A ±J spin glass on the square lattice, repeating every 36 sites

The infinite square lattice consists of the integer points (x, y), with metric R² = x² + y². Spins σ = ±1 have H = −Σ J σσ′, with bonds on the pairs at R² = 1. The couplings have periods (6,0) and (0,6). Counting x from 0 along each row, the rows y = 0 to 5 of a cell are abcdef, ghijkl, mnopqr, stuvwx, yzABCD, FGKLMN. Two letters name a bond, which may cross into the next cell. Unless listed, J = 1.

Sample 1: J = −1 on ab, ci, ef, gm, hi, ij, kl, mn, ms, sy, uA, CD, FG.
Sample 2: J = −1 on af, bc, ci, de, dj, ef, eM, fl, gh, gm, hn, ij, io, jk, kl, mn, pv, qr, sx, sy, vw, wx, wC, xD, yD, AK, BL, CM, DN, FG, KL.
Sample 3: J = −1 on aF, bG, ci, gh, ij, kq, sx, tu, CM, DN.
Sample 4: J = −1 on aF, ek, fN, gl, jk, mr, rx, yD, FG, GK, LM.

Bound each sample's ground-state energy per cell, E₀, over all configurations of the infinite lattice.

Per cell, E = −S + 2W, where S is the sum of the strengths |J|, and W is that sum over the broken (positive) terms. A loop with a negative product of J is frustrated: it must break a bond. If such loops are weighted so that those through each term add to at most its strength, their total weight is at most W. Those tried here repeat no letter, and loops must close in the infinite lattice.

Sample 1 has S = 72. Its shortest candidates have 4 terms (CDNM, abhg, efNM, glrm, hion, ijpo, klrq, mrxs, stzy, sxDy, tuAz, uvBA, wxDC, yzGF), and the best weights give W ≥ 8. Breaking ab, io, lr, ms, uA, xD, yz, MN in every cell would pay for these, but gives aghbGF no break. Allowing up to 6, 8 terms (48, 172 candidates) gives 25/3, 9.
The certificate puts weight 1 on efNM, ijpo, klrq, mrxs, stzy, uvBA, wxDC, abcihnmg, aflghbGF. So E₀ ≥ −72 + 2·9 = −54.
Setting σ = +1 only on i, m breaks ab, ef, io, kl, mr, sy, uA, CD, FG, so W = 9 and E₀ = −54. The shortest loops proved 89% of W.

Sample 2 has S = 72. Its shortest candidates have 4 terms (ABLK, abGF, abhg, afNF, bcKG, cdLK, cdji, dekj, eflk, glrm, jkqp, mnts, mrxs, opvu, stzy, wxDC, yzGF, zAKG), and the best weights give W ≥ 12. Breaking af, ag, ci, cK, ek, jk, mr, op, st, wx, AK, FG in every cell would pay for these, but gives bcdjih no break. Allowing up to 6, 8 terms (56, 192 candidates) gives 37/3, 13.
The certificate puts weight 1 on abhg, afNF, bcKG, cdji, eflk, glrm, jkqp, mnts, opvu, yzGF, ABLK, qrxsyDCw, vwxDNMCB. So E₀ ≥ −72 + 2·13 = −46.
Setting σ = +1 only on c, d, f, h, i, k, m, q, s, w, F, K, L, M, N breaks aF, bh, ci, ek, mr, pq, pv, st, xD, yD, yF, GK, KL, so W = 13 and E₀ = −46. The shortest loops proved 92% of W. A ground state can break terms with spare strength only at zero density, and here these are de, dL, eM, hi, hn, io, no, tu, tz, uA, zA, LM.

Sample 3 has S = 72. Its shortest candidates have 4 terms (BCML, abhg, afNF, bcKG, bcih, ghnm, ijpo, jkqp, klrq, mrxs, nout, sxDy, tuAz, yDNF), and the best weights give W ≥ 8. Breaking bc, gh, ij, kq, sx, tu, BC, FN in every cell would pay for these, but gives cdjpoi no break. Allowing up to 6, 8, 10 terms (52, 174, 702 candidates) gives 25/3, 29/3, 10.
The certificate puts weight 1 on abhg, afNF, bcKG, sxDy, tuAz, deMCBAKL, hijpvuon, vwCDNMLB, cdjklrqpoi, eflgmrxwqk. So E₀ ≥ −72 + 2·10 = −52.
Setting σ = +1 on the whole cell breaks aF, bG, ci, gh, ij, kq, sx, tu, CM, DN, so W = 10 and E₀ = −52. The shortest loops proved 80% of W. Strength is spare on mn, ms, nt, st, yz, yF, zG, FG.

Sample 4 has S = 72. Its shortest candidates have 4 terms (BCML, aflg, bcKG, deML, efNM, eflk, jkqp, qrxw, sxDy, yDNF, yzGF, zAKG), and the best weights give W ≥ 8. Breaking af, ef, jk, qr, yz, yD, GK, LM in every cell would pay for these, but gives aglfNF no break. Allowing up to 6, 8 terms (44, 156 candidates) gives 8, 9.
The certificate puts weight 1 on bcKG, jkqp, qrxw, sxDy, yzGF, aglkeMNF, abhgmrlf, defNDCBL, uvwCMLKA. So E₀ ≥ −72 + 2·9 = −54.
Setting σ = +1 only on k, l, r, D, F, M, N breaks eM, fl, kq, qr, xD, yF, CD, CM, GK, so W = 9 and E₀ = −54. The shortest loops proved 89% of W. Strength is spare on cd, ci, dj, hi, hn, ij, io, mn, ms, no, nt, op, ou, pv, st, tu, tz, vB, zA, AB.

All this took 0.6 s, with the cell's loops already listed.